Moment bounds for ions of spin 1/2 and 3/2 joined by a ligand at 95°

The cluster has six orbitals and eight electrons, with model parameters in eV:
- ion A: orbital d₁ at ε = −2; U = 5
- ligand L: orbitals x and y at ε = −8; U = 4, J = 0.8
- ion B: orbitals d₁, d₂ and d₃ at ε = −8.8; U = 5, J = 0.8
Each atom has Σ εᵢnᵢ + U Σ nᵢ↑nᵢ↓, plus Kanamori's (U − 5J/2)nᵢnⱼ − 2J Sᵢ·Sⱼ + J(c†ᵢ↑c†ᵢ↓cⱼ↓cⱼ↑ + h.c.) for each pair of its orbitals. The hopping −t Σσ (c†ᵢσ cⱼσ + h.c.) has t = 0.74 for A(d₁)–L(x); t = −0.74 for B(d₁)–L(x); t = 0.68 for A(d₁)–L(y) and B(d₁)–L(y); t = −0.1 for A(d₁)–B(d₁).

E(S) is this finite model's lowest energy with total spin S, measured from −36.6 eV, the rounded minimum without hopping. Do high-degree operators on single atoms or bilinears between atoms give the better lower bound?

Bounds are rounded outwards (lower ones down, upper ones up). Gaps and percentages come from the printed numbers, and those marked ≤ are rounded up.

Writing n(s) for n electrons with spin s, the interacting atoms have these lowest energies at and near their fillings:
- A: 0(0) at 0; 1(1/2) at −2; 2(0) at 1
- L: 2(0) at −12.8; 2(1) at −14.4; 3(1/2) at −16; 4(0) at −16
- B: 2(0) at −13.4; 2(1) at −15; 3(1/2) at −16.2; 3(3/2) at −18.6; 4(0) at −14; 4(1) at −15.6

Without hopping, a lowest state has 1(1/2) on A, 4(0) on L and 3(3/2) on B, at −2 − 16 − 18.6. With it, numerical eigenvectors give E(0) ≤ 1.2425, E(1) ≤ −0.60042 and E(2) ≤ −0.60323. For certified lower bounds we minimize ⟨H⟩ over symmetric moments that make ⟨X†Y⟩ positive semidefinite for X and Y in one list for the whole cluster, in a state annihilated by Σnᵢ − 8, by the total Sᶻ − S and S⁺, and by operators that lead to an impossible sector. The list always has 1, c, c† and the bilinears within each atom.

One route adds the bilinears between atoms, which gives the D, Q and G conditions. The other makes each interacting atom's density matrix positive, and adds the spin-½ parts of its cubic operators c†cc and quintic ones c†c†ccc, with adjoints, in which just one orbital, a hopping one, appears an odd number of times. For example, with L's orbitals numbered in order, the commutator of c₁↑ with that atom's energy is −8c₁↑ + 4n₁↓c₁↑ + 1.6n₂↑c₁↑ + 2.4n₂↓c₁↑ − 0.8S⁻₂c₁↓ + 0.8c†₁↓c₂↓c₂↑. Spin dressing adds Sᶻc↑ + S⁻c↓, with an ion's spin and another atom's hopping electron.

constraints | moments for each S | seconds | E(1) ≥ | E(2) ≥ | gap/|E(1)|
atomic density matrices | 165, 165 | 0.4 | −0.746 | −0.6124 | 24%
those + cubic | 315, 315 | 0.8 | −0.6376 | −0.60325 | 6.2%
those + cubic + quintic | 827, 827 | 5.0 | −0.6347 | −0.60325 | 5.7%
DQG | 278, 278 | 0.4 | −0.60043 | −0.60324 | ≤0.01%
DQG + atomic density matrices | 323, 323 | 0.9 | −0.60043 | −0.60324 | ≤0.01%
both routes | 923, 923 | 8.3 | −0.60043 | −0.60324 | ≤0.01%
both + spin dressing | 1227, 1227 | 21 | −0.60043 | −0.60324 | ≤0.01%

For the triplet, which hopping takes down to −0.600 eV, DQG ends within 0.01 meV, while the atomic route leaves 34.28 meV. The trial states put the triplet 2.81 meV above the quintet, and the table proves at least 2.8 meV. These are some uncertified optimal moments for S = 1, each rounded on its own, where a hop is Σσ (c†c + h.c.).

mean of | first row | with cubic | DQG | last row | trial state, symmetrized
electrons in A(d₁) | 1.000 | 1.039 | 1.078 | 1.078 | 1.078
electrons in L(x) | 1.943 | 1.901 | 1.919 | 1.919 | 1.919
electrons in L(y) | 1.848 | 1.910 | 1.924 | 1.924 | 1.924
electrons in B(d₁) | 1.000 | 1.071 | 1.078 | 1.078 | 1.078
electrons in B(d₂) | 1.105 | 1.039 | 1.000 | 1.000 | 1.000
spin squared on A | 0.750 | 0.720 | 0.691 | 0.691 | 0.691
spin squared on B | 3.379 | 3.486 | 3.612 | 3.612 | 3.612
hop A(d₁)–L(x) | 0.237 | 0.436 | 0.377 | 0.377 | 0.377
hop A(d₁)–L(y) | 0.689 | 0.439 | 0.380 | 0.380 | 0.380
hop A(d₁)–B(d₁) | −1.069 | −0.109 | −0.071 | −0.071 | −0.071
hop L(x)–B(d₁) | −0.225 | −0.403 | −0.377 | −0.377 | −0.377
spin product of A and B | −1.046 | −1.077 | −1.121 | −1.121 | −1.121

Scaling every hopping changes the comparison as follows, leaving out S = 2 (within 1 meV throughout).

S | factor | E(S) ≤ | with cubic | gap | DQG | gap
1 | 0.25 | −0.041952 | −0.04237 | 1.0% | −0.041953 | ≤0.01%
1 | 0.5 | −0.16347 | −0.1670 | 2.2% | −0.16348 | ≤0.01%
1 | 2 | −1.94397 | −2.216 | 14% | −1.94410 | ≤0.01%
1 | 4 | −5.9797 | −6.470 | 8.2% | −5.9889 | 0.15%